Raising a lower bound a few operators at a time: two N–H σ bonds and one lone pair of cyclopropylamine with its N–C2 bond stretched to 2.95 Å

Cyclopropylamine (C₃H₇N, SMILES NC1CC1, with its heavy atoms numbered from the left), with its N–C2 bond stretched from 1.43 to 2.95 Å. Bond lengths in Å: N–H5 1.01; N–H6 1.02. We keep 6 electrons in 5 localized RHF/cc-pVDZ orbitals, and freeze the other 26. Filled in the mean field: 1 = σ(N–H5), 2 = σ(N–H6), 3 = sp(N). Empty: 4 = σ*(N–H6), 5 = σ*(N–H5).

Let a_p and b_p remove an up and a down electron from orbital p, and E_pq = a_p†a_q + b_p†b_q. Then H = Σ h_pq E_pq + ½ Σ (pq|rs) (E_pq E_rs − δ_qr E_ps) is defined by these rounded integrals, with h_pq = h_qp and (pq|rs) = (qp|rs) = (rs|pq). Any others are set to zero. That can drop small repulsion integrals, apart from their mean field, which we add to h. With that and the rounding, this H is only a model of the active space. Energies are in millihartree.
h11 = −3490, h22 = −3490, h33 = −3272, h44 = −2415, h55 = −2418, h12 = −225, h13 = −183, h14 = −18, h15 = −524, h23 = −183, h24 = −524, h25 = −18, h34 = 8, h35 = 8, h45 = 43
(11|11) = 773, (11|22) = 483, (11|33) = 513, (11|44) = 456, (11|55) = 676, (22|22) = 773, (22|33) = 513, (22|44) = 676, (22|55) = 457, (33|33) = 760, (33|44) = 497, (33|55) = 498, (44|44) = 656, (44|55) = 434, (55|55) = 656
(12|12) = 23, (13|13) = 29, (14|14) = 21, (15|15) = 166, (23|23) = 29, (24|24) = 166, (25|25) = 21, (34|34) = 35, (35|35) = 35, (45|45) = 19
(11|12) = 29, (11|13) = 22, (11|14) = 4, (11|15) = 53, (11|23) = −21, (11|24) = 118, (11|25) = 32, (11|34) = −36, (11|35) = 42, (11|45) = −4, (22|12) = 29, (22|13) = −21, (22|14) = 32, (22|15) = 118, (22|23) = 21, (22|24) = 54, (22|25) = 4, (22|34) = 42, (22|35) = −36, (22|45) = −5, (33|12) = −11, (33|13) = 32, (33|14) = −28, (33|15) = 138, (33|23) = 32, (33|24) = 137, (33|25) = −28, (33|34) = −15, (33|35) = −15, (33|45) = −48, (44|12) = 16, (44|13) = −6, (44|14) = 23, (44|15) = 114, (44|23) = 11, (44|24) = 18, (44|34) = 32, (44|35) = −23, (44|45) = −10, (55|12) = 16, (55|13) = 11, (55|14) = −2, (55|15) = 19, (55|23) = −6, (55|24) = 114, (55|25) = 23, (55|34) = −23, (55|35) = 32, (55|45) = −10
(12|13) = −10, (12|14) = 18, (12|15) = 13, (12|23) = −10, (12|24) = 13, (12|25) = 18, (12|45) = 15, (13|14) = −15, (13|15) = 19, (13|23) = −9, (13|24) = 5, (13|25) = −3, (13|34) = −19, (13|35) = 22, (13|45) = −8, (14|15) = 2, (14|23) = −3, (14|24) = −6, (14|25) = 14, (14|34) = 7, (14|35) = −7, (14|45) = 17, (15|23) = 5, (15|24) = 57, (15|25) = −6, (15|34) = −7, (15|35) = −12, (15|45) = −9, (23|24) = 19, (23|25) = −15, (23|34) = 22, (23|35) = −19, (23|45) = −8, (24|25) = 2, (24|34) = −12, (24|35) = −7, (24|45) = −9, (25|34) = −7, (25|35) = 7, (25|45) = 17, (34|35) = −22

E₀ is the lowest energy of this finite-basis H for N↑ = 3 up and N↓ = 3 down electrons. Write u_p = a_p†a_p and d_p = b_p†b_p for the occupations. ⟨H⟩ is linear in the moments, the expectation values of normal-ordered products, which make up the reduced density matrices (RDMs). As H is real, we can take the state to be real, so that a product and its adjoint have the same moment. We also average every state over exchanging up and down, so that ⟨d1⟩ = ⟨u1⟩ and so on. Minimizing ⟨H⟩ over all values of the moments that meet a chosen set of necessary conditions is a semidefinite program, and gives a lower bound (the variational 2-RDM method, or bootstrap).

The N-representability conditions that we impose are:
- Sum rules: ⟨(N↑ − 3)X⟩ = ⟨(N↓ − 3)X⟩ = 0, where X is 1, a_p†a_q or b_p†b_q.
- Box bounds: a product of occupations has a moment between 0 and 1, and any other moment is within ±0.5.
- ⟨A†A⟩ ≥ 0 for each single operator A that is a product of one or two creators or annihilators.
- The square O†O has ⟨O†O⟩ ≥ 0 for every real combination O of the operators in a chosen basis, so that their moment matrix ⟨A†B⟩ is positive semidefinite. It has a block for each way of changing N↑ and N↓, up to exchanging them: a†a (with b†b and 1), a†b, aa, ba, a†a†, a†b†, a and a†. Complete blocks give the P (pair), Q (hole pair) and G (particle–hole) conditions.

This H is small enough to diagonalize, so we do that first. To make a trial state, we take the main kets of the exact lowest state, and optimize and round their amplitudes. This trial state, which we don't normalize, gives an upper bound. In its kets, pq creates the singlet pair a_p†b_q† + a_q†b_p†, and pp creates a_p†b_p†.
ψ = 200|11 22 33⟩ − 18|11 33 44⟩ − 18|22 33 55⟩ − 4|11 22 44⟩ − 4|11 22 55⟩ + 3|11 22 45⟩ − 3|11 23 44⟩ − 3|13 22 55⟩ − 3|15 24 33⟩ − 2|11 33 55⟩ − 2|12 33 44⟩ + 2|12 33 45⟩ − 2|12 33 55⟩ − 2|22 33 44⟩ + 2|33 44 55⟩
Its energy is U ≈ −12361.710, and its correlation energy, counted from its first ket, is 38. The orbitals hold 1.98, 1.98, 2.00, 0.02 and 0.02 electrons. By the gap we mean U minus the lower bound, and by a gain or loss a rise or fall of the lower bound. We also solve with complete blocks beforehand, and use that bound and E₀ to judge our progress and decide when to stop.

We start with the operators that come nearest to annihilating ψ, those whose ⟨A†A⟩ in ψ is under 0.2 times its average over all states with this number and spin:
Block a†a: all but the constant, u1, u2, u3, a4†a1, a4†a2, a4†a3, a5†a1, a5†a2, a5†a3, d1, d2, d3, b4†b1, b4†b2, b4†b3, b5†b1, b5†b2 and b5†b3
Block a†b: all but a4†b1, a4†b2, a4†b3, a5†b1, a5†b2 and a5†b3
Block aa: all but a2a1, a3a1 and a3a2
Block ba: all but b1a1, b2a1, b3a1, b1a2, b2a2, b3a2, b1a3, b2a3 and b3a3
Block a†a†: all but a4†a5†
Block a†b†: all but a4†b4†, a4†b5†, a5†b4† and a5†b5†
Block a: a4, a5
Block a†: a1†, a2†, a3†
The bound is then −13210.

At each step we look for single operators or small groups that would rule out the current minimizer, and shortlist them, mainly by cheap estimates that use ψ. We try each candidate by solving again, and keep the one that raises the bound most per operator. Those that we show or work through are picked afterwards: the winner, and a sample that favours large gains and violations. Choices are made before rounding, and ties or very near ties are broken arbitrarily. Gains, losses and computed bounds follow from the rounded gaps, so a very small gain or loss shows as zero. Moments, matrix entries, weights and other diagnostics are each rounded from unrounded values, so they can disagree in the last digits, or show as zero when small. Numbers are computed in floating point unless they are called proved. Proved bounds are rounded outwards, and the windows between them come from the printed numbers, as do percentages. By the minimizer we mean the optimal moments, taken near their analytic centre if they aren't unique.

The dual solution is a certificate: it writes ⟨H⟩ as the bound plus nonnegative terms, such as weighted squares. A term's slack is its value in ψ, so the slacks add up to the gap and show where the bound, or ψ, falls short. In a tight certificate, an operator's square can therefore have a large weight only if the operator nearly annihilates ψ. A certificate's split into squares isn't unique, so squares that we quote in different places can come from different splits. In tables, O combines the new operators, and perhaps some already in the basis, so that its square has a negative average at the minimizer.

Step 1. The gap is 848. We try 24 candidates, and show 10.
The off-diagonal moments that lower the minimizer's energy most, relative to ψ, are ⟨d3a1†a5⟩ = −0.5 (0.00 in ψ; coefficient 552 in ⟨H⟩, counting every term with this moment), ⟨d2a1†a5⟩ = −0.5 (0.00 in ψ; coefficient 472 in ⟨H⟩), ⟨u3a1†a5⟩ = −0.5 (0.00 in ψ; coefficient 464 in ⟨H⟩) and ⟨u2a1†a5⟩ = −0.5 (0.00 in ψ; coefficient 400 in ⟨H⟩).
add | O | ⟨O†O⟩ | in ψ | gain
a4†a2 | a1†a5 + a4†a2 − b1†b4 + b1†b5 | −2.0 | 0.91 | 390
a5†a1 | a2†a4 + a5†a1 + b2†b4 − b2†b5 | −2.0 | 0.91 | 392
b4†b2 | a1†a4 − a1†a5 − b1†b5 − b4†b2 | −2.0 | 0.91 | 390
a4†b1 | a1†b4 + a2†b5 + a3†b4 − a4†b1 | −2.0 | 0.92 | 176
a5†b1 | a1†b4 + a2†b4 − a3†b5 − a5†b1 | −2.0 | 0.95 | 232
a5†b3 | a5†b3 + 0.8 a1†b5 − 0.8 a2†b5 + 0.8 a3†b4 − 0.8 a3†b5 | −2.2 | 0.92 | 148
b3a3 | b3a3 + b4a4 − b4a5 + b5a5 | −2.0 | 0.92 | 115
a4†b5† | a4†b5† + 0.8 a1†b2† + 0.8 a2†b1† − 0.8 a2†b3† − 0.8 a3†b3† | −2.2 | 0.91 | 246
a5†b4† | a5†b4† + 0.8 a1†b2† + 0.8 a2†b1† − 0.8 a3†b2† − 0.8 a3†b3† | −2.2 | 0.91 | 246
a5†b5† | a5†b5† + 0.8 a2†b2† + 0.8 a2†b3† + 0.8 a3†b2† + 0.8 a3†b3† | −2.2 | 0.95 | 257
We keep a5†a1, which moves an electron from σ(N–H5) to σ*(N–H5). To see why b1†b5 and a5†a1 go together, note that b1†b5|22 33 55⟩ = a5†a1|11 22 33⟩. These kets have amplitudes −18 and 200 in ψ, so they cancel in b1†b5 + 0.09 a5†a1. Its square averages to 0.0012 in ψ, against 0.0092 for b1†b5 alone. The new certificate has a5†a1 in the square of b1†b5 + 0.69 b2†b4 + 0.52 a2†a4 + 0.19 a5†a1 + …, with weight 881, and its cross terms with a5†a1 supply all of the coefficient 332 of ⟨a1†b1†b5a5⟩ in ⟨H⟩.

Step 2. The gap is 456. We try 25 candidates, and show 11.
Terms with most slack, taking at most one from each block: 332(0.5 + ⟨a2†b2†b4a4⟩) has 136; 88(0.5 − ⟨a3†b3†b5a4⟩) has 43.
(a) The minimizer has ⟨a3†b3†b4a4⟩ = −0.5 (−0.02 in ψ; coefficient 70 in ⟨H⟩), ⟨a2†b2†b4a4⟩ = −0.5 (−0.09 in ψ; coefficient 332 in ⟨H⟩), ⟨u2⟩ = 0.99, ⟨u3⟩ = 1.00, ⟨u4⟩ = 0.01, ⟨u2d2⟩ = 0.98, ⟨u3d3⟩ = 1.00, ⟨u4d4⟩ = 0.00 and ⟨a2†b2†b3a3⟩ = 0.00. For O = a2†b2† + a3†b3† + 0.7 a4†b4†,
⟨O†O⟩ = [1 − 2⟨u2⟩ + ⟨u2d2⟩] + [1 − 2⟨u3⟩ + ⟨u3d3⟩] + 0.49[1 − 2⟨u4⟩ + ⟨u4d4⟩] + 2⟨a2†b2†b3a3⟩ + 1.4⟨a2†b2†b4a4⟩ + 1.4⟨a3†b3†b4a4⟩ = 0.00 + 0.00 + 0.48 + 0.00 − 0.70 − 0.70 = −0.92, against 0.35 in ψ.
Adding a4†b4† would constrain ⟨a2†b2†b4a4⟩, ⟨a3†b3†b4a4⟩, ⟨a2†b3†b4a4⟩, ⟨a1†b1†b4a4⟩ and 2 more, whose box-bound terms have slack 136 + 34 + 23 + 21 + 26 = 240. It gains 235.
(b) The minimizer has ⟨a2†b3†b4a5⟩ = 0.5 (0.00 in ψ; coefficient −28 in ⟨H⟩) and ⟨a2†b3†b5a5⟩ = −0.5 (0.00 in ψ; coefficient 28 in ⟨H⟩). For A = a3†a4, B = a3†a5 and C = b5†b2,
⟨A†A⟩ = ⟨u4⟩ − ⟨u3u4⟩ = 0.00
⟨A†B⟩ = ⟨a4†a5⟩ − ⟨u3a4†a5⟩ = 0.00, ⟨B†B⟩ = ⟨u5⟩ − ⟨u3u5⟩ = 0.00
⟨A†C⟩ = ⟨a2†b3†b4a5⟩ = 0.5, ⟨B†C⟩ = ⟨a2†b3†b5a5⟩ = −0.5, ⟨C†C⟩ = ⟨u2⟩ − ⟨u2u5⟩ = 0.98
So O = A − B − 0.7C has ⟨O†O⟩ = −0.92, against 0.48 in ψ.
Adding b5†b2 would constrain ⟨a1†b2†b5a4⟩, ⟨a2†b2†b5a5⟩, ⟨a2†b3†b4a5⟩, ⟨a2†b3†b5a5⟩ and ⟨a2†b2†b5a4⟩, whose box-bound terms have slack 27 + 21 + 14 + 14 + 4 = 80. It gains 78.
(c) The minimizer has ⟨a2†b3†b4a4⟩ = 0.5 (0.01 in ψ; coefficient −48 in ⟨H⟩) and ⟨u2d3⟩ = 0.99. For O = b4a4 − 0.4 b2a3,
⟨O†O⟩ = ⟨u4d4⟩ + 0.16⟨u2d3⟩ − 0.8⟨a2†b3†b4a4⟩ = 0.00 + 0.16 − 0.40 = −0.24, against 0.16 in ψ.
Adding b2a3 would constrain ⟨a2†b3†b4a4⟩, ⟨a2†b3†b5a4⟩, ⟨a2†b3†b4a5⟩, ⟨a2†b3†b5a5⟩ and ⟨d2a3†a4⟩, whose box-bound terms have slack 23 + 14 + 14 + 14 + 2 = 67. It gains 62.
Gains from other candidates: a4†a2 → 199; a5†a2 → 79; b4†b1 → 88; b4†b3 → 128; a4†b2 → 202; a4†b3 → 139; a5†b3 → 104; b1a2 → 35.
We keep a4†b4†, which puts a pair into σ*(N–H6). Note that a2†b2†|11 33 44⟩ = a4†b4†|11 22 33⟩. These kets have amplitudes −18 and 200 in ψ, so they cancel in a2†b2† + 0.09 a4†b4†. Its square averages to 0.00011 in ψ, against 0.0081 for a2†b2† alone. The new certificate has a4†b4† in the square of a2†b2† + 0.21 a3†b3† + 0.18 a4†b4† + 0.13 a1†b1† + …, with weight 908, and its cross terms with a4†b4† supply all of the coefficient 332 of ⟨a2†b2†b4a4⟩ in ⟨H⟩.

Step 3. The gap is 221.0. We try 29 candidates, and show 7.
Terms with most slack: 88(0.5 − ⟨a3†b3†b5a4⟩) has 43; 70(0.5 + ⟨a3†b3†b5a5⟩) has 34.
Off the diagonal, the energy is lowered most by ⟨a3†b3†b5a4⟩ = 0.5 (0.01 in ψ; coefficient −88 in ⟨H⟩), ⟨a3†b3†b5a5⟩ = −0.5 (−0.02 in ψ; coefficient 70 in ⟨H⟩), ⟨a1†b2†b4a5⟩ = −0.15 (−0.02 in ψ; coefficient 228 in ⟨H⟩) and ⟨a1†b2†b5a4⟩ = −0.5 (−0.01 in ψ; coefficient 56 in ⟨H⟩).
The minimizer has ⟨a2†b3†b4a5⟩ = 0.5 (0.00 in ψ; coefficient −28 in ⟨H⟩), ⟨a2†b3†b5a5⟩ = −0.5 (0.00 in ψ; coefficient 28 in ⟨H⟩), ⟨a3†b3†b5a4⟩ = 0.5 (0.01 in ψ; coefficient −88 in ⟨H⟩), ⟨u2d3⟩ = 0.97, ⟨u3d3⟩ = 0.99, ⟨u4d5⟩ = 0.02, ⟨u5d5⟩ = 0.00, ⟨d3a2†a3⟩ = 0.00, ⟨d5a4†a5⟩ = 0.00 and ⟨a3†b3†b5a5⟩ = −0.5. For O = b5a4 − b5a5 − 0.6 b2a3 − 0.6 b3a3,
⟨O†O⟩ = ⟨u4d5⟩ + ⟨u5d5⟩ + 0.36⟨u2d3⟩ + 0.36⟨u3d3⟩ − 2⟨d5a4†a5⟩ − 1.2⟨a2†b3†b4a5⟩ − 1.2⟨a3†b3†b5a4⟩ + 1.2⟨a2†b3†b5a5⟩ + 1.2⟨a3†b3†b5a5⟩ + 0.72⟨d3a2†a3⟩ = 0.73 (diagonal) − 2.40 (cross terms) = −1.67, against 0.69 in ψ.
Adding b2a3 and b3a3 would constrain ⟨a3†b3†b5a4⟩, ⟨a3†b3†b5a5⟩, ⟨a2†b3†b5a4⟩, ⟨a2†b3†b4a5⟩ and ⟨a2†b3†b5a5⟩, whose box-bound terms have slack 43 + 34 + 14 + 14 + 14 = 119. They gain 106.0, and separately they gain 35.2 and 67.1.
Other candidates:
add | O | ⟨O†O⟩ | in ψ | gain
a5†a3 | b3†b4 − b3†b5 − 0.7 a5†a3 | −0.92 | 0.44 | 116.0
a4†b3, a5†b2, a5†b3 | a2†b5 + a3†b5 + 0.6 a4†b3 − 0.6 a5†b2 − 0.5 a5†b3 | −2.5 | 0.91 | 158.2
a5†b3 | a3†b4 − a3†b5 + 0.7 a5†b3 | −0.91 | 0.44 | 101.5
b3a3 | b5a4 − b5a5 − 0.7 b3a3 | −0.90 | 0.45 | 67.1
a4†b5† | a2†b3† + a3†b3† − 0.7 a4†b5† | −0.92 | 0.46 | 117.0
a5†b4† | a2†b3† + a3†b3† − 0.7 a5†b4† | −0.92 | 0.46 | 117.0
We keep a4†b5†, which puts a pair into σ*(N–H6) and σ*(N–H5). The new certificate has a4†b5† in the square of a2†b1† − 0.72 a3†b3† + 0.46 a1†b2† + 0.18 a4†b5† + …, with weight 331, and its cross terms with a4†b5† supply all of the coefficient −88 of ⟨a3†b3†b5a4⟩ in ⟨H⟩.

Step 4. The gap is 104.0. We try 29 candidates, and show 11.
Terms with most slack: 70(0.5 + ⟨a3†b3†b5a5⟩) has 34; 42(0.5 + ⟨a2†b2†b5a5⟩) has 21.
(a) The minimizer has ⟨a3†b3†b5a5⟩ = −0.5 (−0.02 in ψ; coefficient 70 in ⟨H⟩), ⟨u3⟩ = 1.00, ⟨u5⟩ = 0.02 and ⟨u3u5⟩ = 0.02. For O = b3†b5 + 0.4 a5†a3,
⟨O†O⟩ = [⟨u5⟩ − ⟨u3u5⟩] + 0.16[⟨u3⟩ − ⟨u3u5⟩] + 0.8⟨a3†b3†b5a5⟩ = 0.00 + 0.16 − 0.40 = −0.24, against 0.14 in ψ.
Adding a5†a3 would constrain ⟨a3†b3†b5a5⟩ and ⟨a2†b3†b5a5⟩, whose box-bound terms have slack 34 + 14 = 48. It gains 47.4.
(b) The minimizer has ⟨a2†b3†b5a5⟩ = −0.5 (0.00 in ψ; coefficient 28 in ⟨H⟩) and ⟨a3†b3†b5a5⟩ = −0.5 (−0.02 in ψ; coefficient 70 in ⟨H⟩). For A = a2†b3†, B = a3†b3† and C = a5†b5†,
⟨A†A⟩ = 1 − ⟨u2⟩ − ⟨u3⟩ + ⟨u2d3⟩ = 0.00
⟨A†B⟩ = −⟨a2†a3⟩ + ⟨d3a2†a3⟩ = 0.00, ⟨B†B⟩ = 1 − 2⟨u3⟩ + ⟨u3d3⟩ = 0.00
⟨A†C⟩ = ⟨a2†b3†b5a5⟩ = −0.5, ⟨B†C⟩ = ⟨a3†b3†b5a5⟩ = −0.5, ⟨C†C⟩ = 1 − 2⟨u5⟩ + ⟨u5d5⟩ = 0.96
So O = A + B + 0.7C has ⟨O†O⟩ = −0.93, against 0.46 in ψ.
Adding a5†b5† would constrain ⟨a3†b3†b5a5⟩, ⟨a2†b2†b5a5⟩ and ⟨a2†b3†b5a5⟩, whose box-bound terms have slack 34 + 21 + 14 = 69. It gains 76.1.
(c) For O = a3†a5 + 0.4 b5†b3,
⟨O†O⟩ = [⟨u5⟩ − ⟨u3u5⟩] + 0.16[⟨u3⟩ − ⟨u3u5⟩] + 0.8⟨a3†b3†b5a5⟩ = 0.00 + 0.16 − 0.40 = −0.24, against 0.14 in ψ.
Adding b5†b3 would constrain ⟨a3†b3†b5a5⟩ and ⟨a2†b3†b5a5⟩, whose box-bound terms have slack 34 + 14 = 48. It gains 46.8.
Gains from other candidates: a4†a2 → 12.6; a5†a2 → 34.3; b4†b2 → 7.3; a5†b2 → 35.5; a5†b3 → 46.1; b3a2 → 11.9; b3a3 → 28.3; a5†b4† → 3.5.
We keep a5†b5†, which puts a pair into σ*(N–H5). Note that a1†b1†|22 33 55⟩ = a5†b5†|11 22 33⟩. These kets have amplitudes −18 and 200 in ψ, so they cancel in a1†b1† + 0.09 a5†b5†. Its square averages to 0.00011 in ψ, against 0.0081 for a1†b1† alone. The new certificate has a5†b5† in the square of a1†b1† + 0.48 a3†b3† + 0.29 a2†b2† + 0.13 a5†b5† + …, with weight 572, and its cross terms with a5†b5† supply all of the coefficient 70 of ⟨a3†b3†b5a5⟩ in ⟨H⟩.

If a square averages to −v at the minimizer, forcing it up to zero should raise the bound by about kv²/2, where k is its stiffness. A new operator often gains more than that, since it allows other squares too. One extra solve gives the stiffness of every square: 1/k = gᵀ(∇²Φ)⁻¹g, where g is the gradient of that average with respect to the independent moments, and Φ = −μ Σ log det is the interior-point solver's barrier, summed over the blocks and scalar inequalities, at the central path's point with μ = gap/200. These estimates can be a poor guide, so we leave them out at steps where box bounds account for much of the gap, and out of a step's table, or its set of worked examples, if that has an estimate far above the gap.

Step 5. The gap is 27.90. We try 28 candidates, and show 7.
Terms with most slack: the square of b1†b5 + 0.94 a2†a4 + 0.59 b2†b4 − 0.33 a1†a5 + … with weight 388 has 11; the square of a2†b1† − 0.72 a3†b3† + 0.48 a1†b2† − 0.25 a2†b3† + … with weight 416 has 5.
Off the diagonal, the energy is lowered most by ⟨a2†b2†b4a4⟩ = −0.14 (−0.09 in ψ; coefficient 332 in ⟨H⟩), ⟨a1†a2†a5a4⟩ = 0.09 (0.01 in ψ; coefficient −172 in ⟨H⟩), ⟨a1†b2†b4a5⟩ = −0.08 (−0.02 in ψ; coefficient 228 in ⟨H⟩) and ⟨a2†a4⟩ = 0.004 (0.000 in ψ; coefficient −2096 in ⟨H⟩).
The minimizer has ⟨a1†a2†a5a4⟩ = 0.09 (0.01 in ψ; coefficient −172 in ⟨H⟩) and ⟨a1†b2†b4a5⟩ = −0.08 (−0.02 in ψ; coefficient 228 in ⟨H⟩). For A = a2†a4, B = b2†b4, C = a5†a1 and D = b5†b1,
⟨A†A⟩ = ⟨u4⟩ − ⟨u2u4⟩ = 0.0211
⟨A†B⟩ = ⟨a2†b4†b2a4⟩ = 0.0008, ⟨B†B⟩ = ⟨u4⟩ − ⟨u2u4⟩ = 0.0211
⟨A†C⟩ = −⟨a1†a2†a5a4⟩ = −0.092, ⟨B†C⟩ = ⟨a1†b2†b4a5⟩ = −0.077, ⟨C†C⟩ = ⟨u1⟩ − ⟨u1u5⟩ = 0.98
⟨A†D⟩ = ⟨a1†b2†b4a5⟩ = −0.077, ⟨B†D⟩ = −⟨a1†a2†a5a4⟩ = −0.092, ⟨C†D⟩ = ⟨a1†b5†b1a5⟩ = 0.00, ⟨D†D⟩ = ⟨u1⟩ − ⟨u1u5⟩ = 0.98
So O = A + B + 0.2C + 0.2D has ⟨O†O⟩ = −0.013, against 0.067 in ψ.
Adding b5†b1 would give the enlarged matrix the lowest eigenvalue −0.012, whose eigenvector's square has stiffness 49000, which suggests a gain of 3.5. It gains 2.90.
Other candidates:
add | lowest eigenvector of the enlarged matrix | eigenvalue −v | eigenvector's square in ψ | k | kv²/2 | gain
a4†a2 | 0.6 b2†b4 + 0.6 b1†b5 + 0.4 a1†a5 + 0.2 a4†a2 + … | −0.024 | 0.015 | 2300 | 0.66 | 8.16
a4†a2, b5†b1 | 0.7 b2†b4 + 0.5 a1†a5 + 0.4 b1†b5 + 0.3 a2†a4 + … | −0.038 | 0.019 | 7500 | 5.4 | 15.79
a4†a3 | 0.6 b3†b4 − 0.4 b3†b5 − 0.4 b1†b5 + 0.05 a4†a3 + … | −0.0018 | 0.0038 | 10000 | 0.02 | 0.51
b4†b2 | 0.7 a2†a4 + 0.6 b1†b5 + 0.3 a1†a5 + 0.2 b4†b2 + … | −0.028 | 0.016 | 8300 | 3.3 | 8.59
a4†b2, a5†b1 | 0.7 a2†b4 + 0.6 a1†b5 − 0.2 a3†b5 − 0.2 a3†b4 + … | −0.014 | 0.0064 | 6800 | 0.67 | 1.63
b2a2 | 0.9 b4a4 − 0.3 b4a2 − 0.3 b2a4 + 0.1 b2a2 + … | −0.0086 | 0.0041 | 24000 | 0.89 | 1.15
We keep b4†b2, which moves an electron from σ(N–H6) to σ*(N–H6). Note that a2†a4|11 33 44⟩ = b4†b2|11 22 33⟩. These kets have amplitudes −18 and 200 in ψ, so they cancel in a2†a4 + 0.09 b4†b2. Its square averages to 0.0012 in ψ, against 0.0092 for a2†a4 alone. The new certificate has b4†b2 in the square of a2†a4 + 0.74 b1†b5 + 0.31 a1†a5 + 0.16 b4†b2 + …, with weight 375, and its cross terms with b4†b2 supply −86 of the coefficient −172 of ⟨a1†a2†a5a4⟩ in ⟨H⟩.

Step 6. The gap is 19.31. We try 29 candidates, and show 12.
Terms with most slack: the square of a2†b1† − 0.53 a3†b3† + 0.37 a1†b2† − 0.19 a3†b1† + … with weight 602 has 5.5; the square of a2†a4 + 0.99 b1†b5 + 0.31 a1†a5 + 0.31 b2†b4 + … with weight 322 has 3.7.
(a) The minimizer has ⟨a1†b2†b4a5⟩ = −0.08 (−0.02 in ψ; coefficient 228 in ⟨H⟩). For A = b1†b5, B = b2†b4, C = a4†a2 and D = a5†a1,
⟨A†A⟩ = ⟨u5⟩ − ⟨u1u5⟩ = 0.015
⟨A†B⟩ = −⟨a1†a4†a5a2⟩ = 0.006, ⟨B†B⟩ = ⟨u4⟩ − ⟨u2u4⟩ = 0.015
⟨A†C⟩ = ⟨a1†b2†b4a5⟩ = −0.083, ⟨B†C⟩ = ⟨a2†b2†b4a4⟩ = −0.114, ⟨C†C⟩ = ⟨u2⟩ − ⟨u2u4⟩ = 0.98
⟨A†D⟩ = ⟨a1†b1†b5a5⟩ = −0.114, ⟨B†D⟩ = ⟨a1†b2†b4a5⟩ = −0.083, ⟨C†D⟩ = −⟨a1†a4†a5a2⟩ = 0.01, ⟨D†D⟩ = ⟨u1⟩ − ⟨u1u5⟩ = 0.98
So O = A + B + 0.2C + 0.2D has ⟨O†O⟩ = −0.036, against 0.016 in ψ.
Adding a4†a2 would give eigenvalue −0.018 and stiffness 35000, so we expect 5.7. It gains 7.21.
(b) The minimizer has ⟨a1†b2†b4a5⟩ = −0.08 (−0.02 in ψ; coefficient 228 in ⟨H⟩) and ⟨a1†b1†b5a5⟩ = −0.114 (−0.089 in ψ; coefficient 332 in ⟨H⟩). For A = a1†a5, B = b4†b2 and C = b5†b1,
⟨A†A⟩ = ⟨u5⟩ − ⟨u1u5⟩ = 0.0151
⟨A†B⟩ = ⟨a1†b2†b4a5⟩ = −0.083, ⟨B†B⟩ = ⟨u2⟩ − ⟨u2u4⟩ = 0.98
⟨A†C⟩ = ⟨a1†b1†b5a5⟩ = −0.114, ⟨B†C⟩ = −⟨a1†a4†a5a2⟩ = 0.01, ⟨C†C⟩ = ⟨u1⟩ − ⟨u1u5⟩ = 0.98
So O = A + 0.1B + 0.1C has ⟨O†O⟩ = −0.0045, against 0.0063 in ψ.
Adding b5†b1 would give eigenvalue −0.018 and stiffness 35000, so we expect 5.7. It gains 7.20.
Gains from other candidates: a4†a3 → 0.51; a5†a3 → 0.71; b5†b3 → 0.51; a4†b1 → 0.16; a4†b2 → 0.13; a4†b2 and a5†b1 → 1.16; a5†b1 → 0.13; b2a1 and b1a2 → 0.32; b2a2 → 0.96; a5†b4† → 2.02.
We keep a4†a2, which moves an electron from σ(N–H6) to σ*(N–H6). Note that b2†b4|11 33 44⟩ = a4†a2|11 22 33⟩. These kets have amplitudes −18 and 200 in ψ, so they cancel in b2†b4 + 0.09 a4†a2. Its square averages to 0.0012 in ψ, against 0.0092 for b2†b4 alone. The new certificate has a4†a2 in the square of b1†b5 + 0.84 b2†b4 + 0.7 a2†a4 + 0.13 a4†a2 + …, with weight 438, and its cross terms with a4†a2 supply 118 of the coefficient 228 of ⟨a1†b2†b4a5⟩ in ⟨H⟩.

Step 7. The gap is 12.10. We try 30 candidates, and show 10.
Slack in each block or other part of the certificate, leaving out any that rounds to zero: a†a 5.0, a†b 1.8, ba 0.2, a†a† 0.5, a†b† 4.6.
Terms with most slack: the square of a3†b3† − 0.62 a1†b2† − 0.32 a2†b1† + 0.31 a3†b2† + … with weight 488 has 2.7; the square of b2†b4 + 0.98 a2†a4 − 0.55 d4 − 0.55 u4 + … with weight 123 has 2.2.
(a) The minimizer has ⟨u4d4⟩ = 0.0046 (0.009 in ψ), ⟨a2†b2†b4a4⟩ = −0.105 (−0.089 in ψ; coefficient 332 in ⟨H⟩), ⟨u1d1⟩ = 0.98, ⟨u2d2⟩ = 0.98, ⟨a1†b1†b2a2⟩ = 0.00 and ⟨a1†b1†b4a4⟩ = −0.02. For O = b4a4 + 0.1 b2a2 + 0.02 b1a1,
⟨O†O⟩ = ⟨u4d4⟩ + 0.01⟨u2d2⟩ + 0.0004⟨u1d1⟩ + 0.2⟨a2†b2†b4a4⟩ + 0.04⟨a1†b1†b4a4⟩ + 0.004⟨a1†b1†b2a2⟩ = 0.0046 + 0.0098 + 0.0004 − 0.0210 − 0.0008 + 0.0000 = −0.0070, against 0.0012 in ψ.
Adding b1a1 and b2a2 would give eigenvalue −0.012 and stiffness 27000, so we expect 1.9. They gain 2.44, and separately they gain 1.16 and 1.39.
(b) The minimizer has ⟨a1†b2†b5a4⟩ = −0.05 (−0.01 in ψ; coefficient 56 in ⟨H⟩) and ⟨u1d2⟩ = 0.976 (0.982 in ψ). For A = a1†b2†, B = a2†b1†, C = a4†b5† and D = a5†b4†,
⟨A†A⟩ = 1 − ⟨u1⟩ − ⟨u2⟩ + ⟨u1d2⟩ = 0.0035
⟨A†B⟩ = ⟨a1†b2†b1a2⟩ = 0.0015, ⟨B†B⟩ = 1 − ⟨u1⟩ − ⟨u2⟩ + ⟨u1d2⟩ = 0.0035
⟨A†C⟩ = ⟨a1†b2†b5a4⟩ = −0.047, ⟨B†C⟩ = ⟨a1†b2†b4a5⟩ = −0.040, ⟨C†C⟩ = 1 − ⟨u4⟩ − ⟨u5⟩ + ⟨u4d5⟩ = 0.98
⟨A†D⟩ = ⟨a1†b2†b4a5⟩ = −0.040, ⟨B†D⟩ = ⟨a1†b2†b5a4⟩ = −0.047, ⟨C†D⟩ = ⟨a4†b5†b4a5⟩ = 0.00, ⟨D†D⟩ = 1 − ⟨u4⟩ − ⟨u5⟩ + ⟨u4d5⟩ = 0.98
So O = A + B + 0.1C + 0.1D has ⟨O†O⟩ = −0.0052, against 0.0092 in ψ.
Adding a5†b4† would give eigenvalue −0.0057 and stiffness 180000, so we expect 2.9. It gains 2.44.
Gains from other candidates: u1 and u2 → 2.95; u1 and d2 → 3.16; a5†a2 → 0.47; a5†a3 → 1.08; a5†b2 → 0.07; a5†b3 → 0.25; b1a1 → 1.16; b2a2 → 1.39.
We keep a5†b4†, which puts a pair into σ*(N–H6) and σ*(N–H5).

Step 8. The gap is 9.66. We try 30 candidates, and show 14.
(a) The minimizer has ⟨u4d5⟩ = 0.0134 (0.001 in ψ), ⟨u1⟩ = 0.987, ⟨u2⟩ = 0.987, ⟨u4⟩ = 0.015, ⟨u5⟩ = 0.015, ⟨u1u4⟩ = 0.0123, ⟨u1d2⟩ = 0.977, ⟨u1d5⟩ = 0.0028, ⟨u2u5⟩ = 0.0121 and ⟨u2d4⟩ = 0.0027. For O = u5 − d4 − 0.7 u2 + 0.7 d1,
⟨O†O⟩ = ⟨u5⟩ + ⟨u4⟩ + 0.49⟨u2⟩ + 0.49⟨u1⟩ − 2⟨u4d5⟩ − 1.4⟨u2u5⟩ + 1.4⟨u1d5⟩ + 1.4⟨u2d4⟩ − 1.4⟨u1u4⟩ − 0.98⟨u1d2⟩ = 0.9973 (diagonal) − 1.0107 (cross terms) = −0.0134, against 0.0049 in ψ.
Adding u2 and d1 would give eigenvalue −0.0079 and stiffness 57000, so we expect 1.8. They gain 2.80, and separately they gain 0.08 and 0.09.
(b) The minimizer has ⟨u4d4⟩ = 0.0049 (0.009 in ψ), ⟨a2†b2†b4a4⟩ = −0.104 (−0.089 in ψ; coefficient 332 in ⟨H⟩) and ⟨u2d2⟩ = 0.98. For O = b4a4 + 0.1 b2a2,
⟨O†O⟩ = ⟨u4d4⟩ + 0.01⟨u2d2⟩ + 0.2⟨a2†b2†b4a4⟩ = 0.0049 + 0.0098 − 0.0208 = −0.0061, against 0.0012 in ψ.
Adding b2a2 would give eigenvalue −0.0073 and stiffness 40000, so we expect 1.1. It gains 1.31.
(c) The minimizer has ⟨u5d5⟩ = 0.0046 (0.009 in ψ), ⟨a1†b1†b5a5⟩ = −0.103 (−0.089 in ψ; coefficient 332 in ⟨H⟩) and ⟨u1d1⟩ = 0.99. For O = b5a5 + 0.1 b1a1,
⟨O†O⟩ = ⟨u5d5⟩ + 0.01⟨u1d1⟩ + 0.2⟨a1†b1†b5a5⟩ = 0.0046 + 0.0099 − 0.0206 = −0.0061, against 0.0012 in ψ.
Adding b1a1 would give eigenvalue −0.0072 and stiffness 38000, so we expect 1.0. It gains 1.14.
Gains from other candidates: u1 and u2 → 2.65; u1 and d2 → 2.78; a5†a2 → 0.22; a5†a3 → 0.69; b4†b1 → 0.22; b5†b1 → 0.76; a4†b2 → 0.08; a4†b2 and a4†b3 → 0.24; a4†b3 → 0.04; a5†b3 → 0.06; b1a1, b2a2 and b3a3 → 2.51.
We keep u2 and d1. The new certificate has u2 in the square of d1 − u2 + 0.64 d5 − 0.59 u4 + …, with weight 212.

Step 9. The gap is 6.86. We try 29 candidates.
Off the diagonal, the energy is lowered most by ⟨a2†b2†b4a4⟩ = −0.099 (−0.089 in ψ; coefficient 332 in ⟨H⟩), ⟨a1†b1†b5a5⟩ = −0.099 (−0.089 in ψ; coefficient 332 in ⟨H⟩), ⟨d3a1†a5⟩ = −0.004 (0.000 in ψ; coefficient 552 in ⟨H⟩) and ⟨u3a1†a5⟩ = −0.004 (0.000 in ψ; coefficient 464 in ⟨H⟩).
As a check, we then solve for each operator not yet in block a†a, with these gains: the constant → 0.05; u1 → 0.12; u3 → 0.05; a4†a1 → 0.16; a4†a3 → 0.49; a5†a2 → 0.17; a5†a3 → 0.75; d2 → 0.07; d3 → 0.06; b4†b1 → 0.18; b4†b3 → 0.42; b5†b1 → 0.69; b5†b2 → 0.08; b5†b3 → 0.10.
And for each not yet in block a†b: a4†b1 → 0.00; a4†b2 → 0.26; a4†b3 → 0.01; a5†b1 → 0.18; a5†b2 → 0.00; a5†b3 → 0.00.
And for each not yet in block a†a†: a4†a5† → 0.01.
The same check in block ba gives only gains that round to zero.
The best of these is also the best of our candidates. We keep a5†a3, which moves an electron from sp(N) to σ*(N–H5).

Steps 10 to 16, showing only what we keep:
step | gap | add | O | ⟨O†O⟩ | in ψ | gain
10 | 6.11 | a4†a3 | b2†b4 + 0.5 b1†b5 − 0.5 b3†b4 + 0.12 a4†a2 + 0.08 a5†a1 − 0.04 a4†a3 | −0.00075 | 0.00089 | 0.61
11 | 5.50 | a4†b2, a5†b1 | a1†b5 + a2†b4 − 0.2 a4†b2 − 0.2 a5†b1 | −0.022 | 0.021 | 1.19
12 | 4.31 | b5†b1 | a1†a5 + b1†b5 + 0.1 a5†a1 + 0.1 b5†b1 + 0.05 a4†a2 + 0.05 b4†b2 | −0.0016 | 0.0012 | 0.58
13 | 3.73 | b1a1, b2a2 | b4a4 + b5a5 + 0.1 b1a1 + 0.1 b2a2 | −0.017 | 0.0033 | 0.50
14 | 3.23 | a4†a1 | b2†b4 + 0.09 a4†a2 + 0.023 a5†a1 − 0.02 a4†a3 + 0.018 b5†b1 − 0.016 a4†a1 | −0.00011 | 0.00012 | 0.20
15 | 3.03 | a5†a2 | b1†b5 − 0.2 b2†b4 + 0.09 a5†a1 − 0.02 a5†a2 − 0.02 a5†a3 + 0.02 b4†b2 | −0.00014 | 0.00029 | 0.29
16 | 2.737 | a4†b3 | a2†b4 + 0.8 a1†b5 − 0.6 a3†b4 − 0.12 a4†b2 − 0.1 a5†b1 + 0.05 a4†b3 | −0.0015 | 0.0012 | 0.139

With 19 operators added, the bound is −12364.308 and the gap is 2.598. We stop here to keep the program small.

To judge what completing one block would gain, we can add up kv²/2 over the negative eigenvectors that it would have at the last minimizer:
block | lowest eigenvalue | Σ kv²/2 | gain
a†a | −0.00034 | 0.073 | 0.201
a†b | −0.0010 | 0.16 | 0.188
aa | 0.0006 | 0 | 0.000
ba | −0.0023 | 0.42 | 0.260
a†a† | −0.000032 | 0.001 | 0.008
Completing every block, which gives all of P, Q and G, would leave a gap of 1.987. Adding the T1 and T2 conditions as well, ⟨O†O + OO†⟩ ≥ 0 for every cubic O, would leave 0.536.

The sum-of-squares certificate for the conditions that we chose, rounded to rational numbers and verified in exact arithmetic, proves E₀ ≥ −12364.308. These are some of its main squares:
weight | operator | slack
1287 | b1†b5 + 0.18 a1†a5 + 0.13 b2†b4 + 0.1 a5†a1 + … | 0.26
974 | b2†b4 + 0.33 a2†a4 − 0.1 u4 + 0.09 a4†a2 + … | 0.18
647 | a3†b3† + 0.17 a2†b3† + 0.17 a3†b2† + 0.12 a1†b3† + … | 0.09
370 | a2†b4 + 0.21 a1†b5 + 0.19 a4†b4 + 0.15 a2†b2 + … | 0.11
273 | d5 − 0.98 u2 + 0.98 d1 − 0.96 u4 + … | 0.46
127 | a1†b1† + 0.66 a2†b2† + 0.22 a1†b2† + 0.21 a2†b1† + … | 0.03
Since b1†b5 puts an electron into the nearly full σ(N–H5), it nearly annihilates ψ, and its square averages to only 0.0092 there.

With the trial state, we have proved −12364.308 ≤ E₀ ≤ −12361.710, a window of 2.598, or 6.8% of ψ's correlation energy. Our earlier diagonalization gave E₀ ≈ −12362.241, so the lower bound is off by 2.067 and the upper by 0.531.